Cluster expansion of a lattice gas on the tetragonal lattice of chains: how to share the energy among clusters

The infinite tetragonal lattice of chains consists of the integer points (x, y, z), with metric R² = 3x² + 3y² + z². Each site has an occupation n = 0 or 1, and H = Σ V nᵢnⱼ + Σ W nᵢnⱼnₖ − Σ μ nᵢ, counting each pair once, with couplings labelled by symmetry class. W₁ acts on every image of the straight row (0,0,0), (0,0,1), (0,0,2) (1 per site). W₂ acts on every image of the right triangle (0,0,0), (1,0,0), (0,0,1) (8 per site).

class | R² | example | pairs per site
1 | 1 | (0,0,0) to (0,0,1) | 1
2 | 3 | (0,0,0) to (1,0,0) | 2
3′ | 4 | (0,0,0) to (0,0,2), Δz = ±2 | 1

Bound the ground-state energy per site, E₀, for (V₁, V₂, V₃′, W₁, W₂, μ) = (5, −1, 1, 1, 1, 18), (−6, 1, 2, 1, 1, 9) and (6, 2, 4, −1, 1, 24).

With spatial averages θ = ⟨n⟩, P = ⟨nᵢnⱼ⟩ and T = ⟨nᵢnⱼnₖ⟩, the energy per site is E = V₁P₁ + 2V₂P₂ + V₃′P₃′ + W₁T₁ + 8W₂T₂ − μθ. If a cluster's energy ε averages to E over its symmetry images, then E₀ ≥ min ε. Equal shares divide each coefficient by the number of such terms in the cluster. Optimized shares, from a linear program, move weight between terms that are congruent under the lattice's symmetries. Consistent marginals also allow differences of congruent products that are not in H, which average to zero too. Every bound is checked exactly on all states. The clusters need not be nested, and a site's letter also stands for its value.

sites | cluster | terms in θ, P₁, P₂, P₃′, T₁, T₂ | states up to symmetry
7 | a (0,0,−1), b (0,−1,0), c (−1,0,0), d (0,0,0), e (1,0,0), f (0,1,0), g (0,0,1) | 7, 2, 4, 1, 1, 8 | 36
8 | a (0,0,−1), b (1,0,−1), c (0,0,0), d (1,0,0), e (0,0,1), f (1,0,1), g (0,0,2), k (1,0,2) | 8, 6, 4, 4, 4, 12 | 76
12 | a (0,0,0), b (1,0,0), c (0,1,0), d (1,1,0), e (0,0,1), f (1,0,1), g (0,1,1), k (1,1,1), l (0,0,2), m (1,0,2), o (0,1,2), p (1,1,2) | 12, 8, 12, 4, 4, 32 | 378
14 | a (0,0,−2), b (0,0,−1), c (0,−1,0), d (−1,0,0), e (0,0,0), f (1,0,0), g (0,1,0), k (0,−1,1), l (−1,0,1), m (0,0,1), o (1,0,1), p (0,1,1), r (0,0,2), s (0,0,3) | 14, 9, 8, 4, 4, 24 | 1812

The 7-site cluster can be checked by hand. The table below lists its states up to symmetry, with their sums of the terms in θ, P₁, P₂, P₃′, T₁, T₂, and their energies.
For (5, −1, 1, 1, 1, 18), equal shares for (θ, P₁, P₂, P₃′, T₁, T₂) are (−18/7, 5/2, −1/2, 1, 1, 1), which gives ε₁ ≥ −104/7. Adding −(17/7)(a + g) + (65/28)(b + c + e + f) − (31/7)d, which averages to 0, gives ε₁′ ≥ −10.
For (−6, 1, 2, 1, 1, 9), equal shares are (−9/7, −3, 1/2, 2, 1, 1), which gives ε₂ ≥ −48/7. Adding (31/35)(a + g) − (23/140)(b + c + e + f) − (39/35)d, which averages to 0, gives ε₂′ ≥ −31/5.
For (6, 2, 4, −1, 1, 24), equal shares are (−24/7, 3, 1, 4, −1, 1), which gives ε₃ ≥ −120/7. Adding −(41/35)(a + g) + (71/35)(b + c + e + f) − (202/35)d, which averages to 0, gives ε₃′ ≥ −54/5.

abcdefg | sums of its terms | 14ε₁ | 4ε₁′ | 14ε₂ | 20ε₂′ | 7ε₃ | 5ε₃′
0000000 | 0, 0, 0, 0, 0, 0 | 0 | 0 | 0 | 0 | 0 | 0
0000001 | 1, 0, 0, 0, 0, 0 | −36 | −20 | −18 | −8 | −24 | −23
0000010 | 1, 0, 0, 0, 0, 0 | −36 | −1 | −18 | −29 | −24 | −7
0000011 | 2, 0, 0, 0, 0, 0 | −72 | −21 | −36 | −37 | −48 | −30
0000110 | 2, 0, 0, 0, 0, 0 | −72 | −2 | −36 | −58 | −48 | −14
0000111 | 3, 0, 0, 0, 0, 0 | −108 | −22 | −54 | −66 | −72 | −37
0001000 | 1, 0, 0, 0, 0, 0 | −36 | −28 | −18 | −48 | −24 | −46
0001001 | 2, 1, 0, 0, 0, 0 | −37 | −38 | −78 | −116 | −27 | −54
0001010 | 2, 0, 1, 0, 0, 0 | −79 | −31 | −29 | −67 | −41 | −48
0001011 | 3, 1, 1, 0, 0, 1 | −66 | −37 | −75 | −115 | −37 | −51
0001110 | 3, 0, 2, 0, 0, 0 | −122 | −34 | −40 | −86 | −58 | −50
0001111 | 4, 1, 2, 0, 0, 2 | −95 | −36 | −72 | −114 | −47 | −48
0010100 | 2, 0, 0, 0, 0, 0 | −72 | −2 | −36 | −58 | −48 | −14
0010101 | 3, 0, 0, 0, 0, 0 | −108 | −22 | −54 | −66 | −72 | −37
0010110 | 3, 0, 0, 0, 0, 0 | −108 | −3 | −54 | −87 | −72 | −21
0010111 | 4, 0, 0, 0, 0, 0 | −144 | −23 | −72 | −95 | −96 | −44
0011100 | 3, 0, 2, 0, 0, 0 | −122 | −34 | −40 | −86 | −58 | −50
0011101 | 4, 1, 2, 0, 0, 2 | −95 | −36 | −72 | −114 | −47 | −48
0011110 | 4, 0, 3, 0, 0, 0 | −165 | −37 | −51 | −105 | −75 | −52
0011111 | 5, 1, 3, 0, 0, 3 | −124 | −35 | −69 | −113 | −57 | −45
0110110 | 4, 0, 0, 0, 0, 0 | −144 | −4 | −72 | −116 | −96 | −28
0110111 | 5, 0, 0, 0, 0, 0 | −180 | −24 | −90 | −124 | −120 | −51
0111110 | 5, 0, 4, 0, 0, 0 | −208 | −40 | −62 | −124 | −92 | −54
0111111 | 6, 1, 4, 0, 0, 4 | −153 | −34 | −66 | −112 | −67 | −42
1000001 | 2, 0, 0, 1, 0, 0 | −58 | −36 | −8 | 24 | −20 | −26
1000011 | 3, 0, 0, 1, 0, 0 | −94 | −37 | −26 | −5 | −44 | −33
1000111 | 4, 0, 0, 1, 0, 0 | −130 | −38 | −44 | −34 | −68 | −40
1001001 | 3, 2, 0, 1, 1, 0 | −10 | −40 | −96 | −124 | −9 | −47
1001011 | 4, 2, 1, 1, 1, 2 | −25 | −35 | −79 | −103 | −12 | −39
1001111 | 5, 2, 2, 1, 1, 4 | −40 | −30 | −62 | −82 | −15 | −31
1010101 | 4, 0, 0, 1, 0, 0 | −130 | −38 | −44 | −34 | −68 | −40
1010111 | 5, 0, 0, 1, 0, 0 | −166 | −39 | −62 | −63 | −92 | −47
1011101 | 5, 2, 2, 1, 1, 4 | −40 | −30 | −62 | −82 | −15 | −31
1011111 | 6, 2, 3, 1, 1, 6 | −55 | −25 | −45 | −61 | −18 | −23
1110111 | 6, 0, 0, 1, 0, 0 | −202 | −40 | −80 | −92 | −116 | −54
1111111 | 7, 2, 4, 1, 1, 8 | −70 | −20 | −28 | −40 | −21 | −15

For (5, −1, 1, 1, 1, 18), take particles only where z ≡ 0 mod 2 (2-site cell, space group P4/mmm). Its moments (θ, P₁, P₂, P₃′, T₁, T₂) are (1/2, 0, 1/2, 1/2, 0, 0), so E₀ ≤ −19/2. The table gives a lowest state of each cluster under equal shares, and its lower bounds. Gaps, in brackets, are relative to the ordering energy (a uniformly random configuration’s energy minus this one’s), −55/8 + 19/2 = 21/8. Consistent marginals gain nothing over optimized shares on these clusters.

sites | lowest state | equal | optimized
7 | 0111110 | −104/7 (204%) | −10 (19%)
8 | 11011011 | −11 (57%) | −19/2
12 | 111100001111 | −37/3 (108%) | −19/2
14 | 11110111101111 | −254/21 (99%) | −19/2

So E₀ = −19/2. On 7 sites equal shares pick 0111110, which, averaged over the cluster's symmetries, gives ⟨b⟩ = 1 but ⟨a⟩ = 0, although these are congruent.

For (−6, 1, 2, 1, 1, 9), take particles only where x + y ≡ 0 mod 2 (2-site cell, space group P4/mmm). Its moments are (1/2, 1/2, 0, 1/2, 1/2, 0), so E₀ ≤ −6. Gaps, in brackets, are relative to the ordering energy, −31/8 + 6 = 17/8. Consistent marginals gain nothing over optimized shares on these clusters.

sites | lowest state | equal | optimized
7 | 1001001 | −48/7 (40%) | −31/5 (9.4%)
8 | 01011010 | −13/2 (24%) | −6
12 | 011011111001 | −19/3 (16%) | −6
14 | 11110111101111 | −82/7 (269%) | −6

So E₀ = −6.

For (6, 2, 4, −1, 1, 24), take particles only where 2x + 2y + z ≡ 0, 1 mod 4 (4-site cell, space group I4/mmm). Its moments are (1/2, 1/4, 0, 0, 0, 0), so E₀ ≤ −21/2. Gaps, in brackets, are relative to the ordering energy, −61/8 + 21/2 = 23/8. Consistent marginals gain nothing over optimized shares on these clusters. An entry “same” repeats the bound to its left.

sites | lowest state | equal | optimized
7 | 0110111 | −120/7 (231%) | −54/5 (10%)
8 | 01101001 | −11 (17%) | −21/2
12 | 011001101001 | −21/2 | same
14 | 11110111101111 | −116/7 (211%) | −21/2

So E₀ = −21/2.

The linear programs for the two largest clusters took 0.2 s on 12 sites and 0.9 s on 14 sites.